The saturation field of a spin-(½, 1) Heisenberg strip with two sites, one triangle and one square per cell

Each cell n ∈ ℤ has spins aₙ and bₙ of lengths ½ and 1 (ħ = 1), and

H = H₀ − h Sᶻ_total, with H₀ = Σₙ [aₙ·bₙ − 0.25 (aₙ·aₙ₊₁ + aₙ·bₙ₊₁) + bₙ·aₙ₊₂].

Bracket h_sat, the least h at which the polarized state is a ground state.

Bounds and percentage ranges are rounded outwards (lower ends down, upper ends up), but values after ≈ are rounded to the nearest. Excesses come from the printed numbers.

The polarized state has ⟨H₀⟩ = 2 × 1/2 − 0.25 × 1/4 − 0.25 × 1/2 = 0.8125 per cell. A magnon (one spin lowered by a step) of momentum k costs an eigenvalue of h + T, where the Hermitian matrix T has

T_aa = −1.5 − 0.25 cos k, T_bb = −0.875, T_ab = √2 (0.5 − 0.125 e^(ik) + 0.5 e^(−2ik)).

With u = cos k, det(h + T) = h² − 0.25uh − 2.375h + u³ − 2u² − (9/32)u + 41/32. This is h(h − 2.625) at k = 0 and h² − 2.125h − 1.4375 at k = π. Over all k, the largest root in h occurs at k = π. Below it a magnon lowers the energy, so h_sat ≥ h₁ = (17 + 3√73)/16 ≈ 2.66450.

For each spin let ν = s − Sᶻ and β = S⁺/√(2s). Then, summing the quadratic form over sites, H = const + β†(h + T)β + V, with

V = Σₙ [ν(aₙ)ν(bₙ) − 0.25 [ν(aₙ)ν(aₙ₊₁) + ν(aₙ)ν(bₙ₊₁)] + ν(bₙ)ν(aₙ₊₂) + (h − 0.875) ν(bₙ)(ν(bₙ) − 1)/2].

Magnons attract through ν(aₙ)ν(aₙ₊₁) and ν(aₙ)ν(bₙ₊₁), so h₁ might not suffice.

N magnons that change H₀ by E prove h_sat ≥ −E/N. A site named twice is lowered twice. On Bloch sums of the magnon pairs a₁a₂, a₁b₂, b₁a₂ and b₁a₄ with momentum 0, H₀ changes by [[−3.25, 0.5√2, √2, 0.5√2], [0.5√2, −2.625, 0, 0], [√2, 0, −2.375, 0], [0.5√2, 0, 0, −2.375]], with lowest level at most −4.6164, so h_sat ≥ 2.3082, not yet above h₁. Each row below limits the span from the first magnon to the last, in sites ordered a₁, b₁, a₂, …, which cramps the larger N.

N | greatest span | states | momentum | mean span | h_sat ≥ | above h₁?
2 | 48 | 97 | 0 | 8.3 | 2.6710 | yes
3 | 24 | 600 | π | 13.0 | 2.6449 | no
4 | 12 | 644 | 0 | 8.6 | 2.4943 | no
5 | 8 | 404 | π | 7.4 | 2.0992 | no
6 | 6 | 144 | 0 | 5.4 | 1.4930 | no

The two magnons favour a₁a₂ (16%), b₁a₂ (9.1%) and a₁b₂ (8.1%), with the rest spread over other configurations.

From above, H is the sum of the translates of

K = (1/2) (a₁·b₁ + a₂·b₂) − (1/8) (a₁·a₂ + a₂·a₃) − (1/4) a₁·b₂ + b₁·a₃ − h[(1/3) (aᶻ₁ + aᶻ₂ + aᶻ₃) + (1/2) (bᶻ₁ + bᶻ₂)],

whose polarized state lies below all its states with 1, 2, 3 and 4 magnons beyond h ≈ 4.091, 3.008, 2.426 and 1.661 respectively (no larger number needs more than the highest of these), so h_sat ≤ 4.091. Longer runs of sites, and added terms that cancel between translates, give these upper bounds:

best cluster tried of each length | equal shares | best terms added | excess over 2.6710 | time
a₁…a₃ | 4.091 | 2.740 | 2.6% | 0.1 s
a₁…b₃ | 5.318 | 2.722 | 1.9% | 0.2 s
a₁…a₄ | 3.842 | 2.722 | 1.9% | 0.5 s

So 2.6710 ≤ h_sat ≤ 2.722, which exceeds h₁ by 0.24 to 2.16%. The lower bound comes from the row with N = 2 and greatest span 48, and the upper from the row a₁…b₃, by separate certificates that are not printed.

With coupling g on aₙ·bₙ + bₙ·aₙ₊₂, and 2, 3 and 4 magnons kept within spans of only 32, 16 and 10 sites, which can understate or hide their binding:

g | h₁ | reached at | from 2 to 4 magnons | best upper bound on a₁…a₄
0.25 | 0.5 | k = π | no clear gain | 0.5149
0.5 | (5 + √201)/16 ≈ 1.1986 | k = π | 1.2022 (N = 2) | 1.2343
1.5 | (29 + √1401)/16 ≈ 4.1519 | k = π | 4.1559 (N = 2) | 4.2168
2 | (41 + √2433)/16 ≈ 5.6453 | k = π | 5.6475 (N = 2) | 5.7147
3 | (65 + √5361)/16 ≈ 8.6387 | k = π | no clear gain | 8.7126